Vibrational levels v = 0 to 6 of ²⁸Si⁸⁰Se

The ¹Σ⁺ state of ²⁸Si⁸⁰Se, not rotating, is modelled in cm⁻¹ on the whole line by

H = −1.83 d²/dx² + V, V = 45250y² + 1500y³ + 1500y⁴ + 300y⁵ + 900y⁶, y = 1 − e⁻ˣ < 1.

Here x = 1.5(r − 2.082) for a bond length r in Å, and the reduced mass 20.722 u gives the kinetic coefficient K = 1.83. V was fitted to CCSD(T)/def2-TZVPP energies from 1.87 to 2.36 Å (rms error 0.3 cm⁻¹ about its unrounded minimum) and made to keep a single well outside that range; the rounded numbers define H.

Enclose the eigenvalues E₀ < … < E₆. Could a single Morse curve have these 7 levels? All claims are about this model, not about experiment.

Bounds, including derived ones and any figure marked "at least", are rounded outwards (lower ones down, upper ones up). Unless stated otherwise, widths and differences come from the printed numbers.

A lower bound on E₆ from a trial function needs one on E₇ first. The Morse curve M = 45100(y + 0.001)² − 8 lies under V, since V − M ≈ 7.955 − 90.2y + 150y² + 1500y³ + 1500y⁴ + 300y⁵ + 900y⁶ is never negative for y ≤ 1 (Sturm's theorem). Its levels, 575.1457(v + ½) − 1.83(v + ½)² − 8, are lower bounds by the min–max principle: E₀ ≥ 279.1, E₁ ≥ 850.6, E₂ ≥ 1418.4, E₃ ≥ 1982.5, E₄ ≥ 2543.0, E₅ ≥ 3099.9, E₆ ≥ 3653.1 and E₇ ≥ 4202.6.

As trial functions take φ_v = exp(−(157.13 − v)x − 157.5e⁻ˣ) L_v^(314.26 − 2v)(315e⁻ˣ), with L a Laguerre polynomial. They are the eigenfunctions of a Morse curve close to 45395(y + 0.000825)², and their mean energies ε and variances σ² are rational. Kato's inequalities, ε − σ²/(β − ε) ≤ E_v ≤ ε + σ²/(ε − α) for E_(v−1) ≤ α < ε < β ≤ E_(v+1), pass each level's best bound so far to its neighbour. Going down, the first step is 3671.2631 − 59.653/(4202.6 − 3671.2631) for E₆. Going up from E₀ ≤ 287.386, the first step is 859.5940 + 27.93/572.208 for E₁.

v | ε | σ² | lower | upper
0 | 287.3860 | 12.38 | 287.364 | 287.386
1 | 859.5940 | 27.93 | 859.544 | 859.643
2 | 1428.5079 | 29.22 | 1428.456 | 1428.560
3 | 1994.1297 | 24.38 | 1994.086 | 1994.173
4 | 2556.4616 | 21.88 | 2556.422 | 2556.501
5 | 3115.5054 | 30.57 | 3115.450 | 3115.561
6 | 3671.2631 | 59.653 | 3671.150 | 3671.371

Lehmann's method uses all functions at once: if (H − λ)(H − 4202.6) is negative on a j-dimensional space, at least j levels lie between λ and 4202.6, and as at most 7 lie below that, E_(7−j) > λ. Take exp(−(151.13 + k)x − 157.5e⁻ˣ) for k = 0, …, N − 1, which span φ₀ to φ₆ at N = 7. With Ritz values from above, the widths for some of the levels, in parts per million of the fundamental (572.2 cm⁻¹), are as follows. The first row is the table above, and the others are taken before rounding. Only the first row's time includes optimizing the exponents.

functions | E₀ | E₁ | E₃ | E₄ | E₅ | E₆ | time
one each | 38 | 170 | 150 | 140 | 190 | 390 | 900 ms
N = 7 | <0.001 | <0.001 | 0.61 | 16 | 38 | 160 | 8 ms
N = 11 | <0.001 | <0.001 | <0.001 | <0.001 | <0.001 | 0.50 | 10 ms
N = 15 | <0.001 | <0.001 | <0.001 | <0.001 | <0.001 | <0.001 | 20 ms

For v = 2 and 3, ε is provably below E_v (by up to 0.0055), so the mean alone would have been a false upper bound. The best of these enclosures for ²⁸Si⁸⁰Se, rounded outwards, are:

v | E_v | E_v − 2E_(v−1) + E_(v−2)
0 | [287.36498, 287.36499] | –
1 | [859.58873, 859.58874] | –
2 | [1428.51157, 1428.51158] | [−3.30093, −3.30089]
3 | [1994.13516, 1994.13517] | [−3.29927, −3.29923]
4 | [2556.46105, 2556.46106] | [−3.29772, −3.29768]
5 | [3115.49073, 3115.49074] | [−3.29623, −3.29619]
6 | [3671.22556, 3671.22557] | [−3.29487, −3.29483]

A Morse spectrum has equal second differences, so these levels are not one. Extrapolating it from the lowest three gives 15E₂ − 24E₁ + 10E₀ for v = 6. That lies in [3671.19359, 3671.19408], and is too low by at least 0.031 cm⁻¹.

Gaps and ratios use the printed bounds unless stated. Intermediate decimals and uncertified values are each rounded from full precision.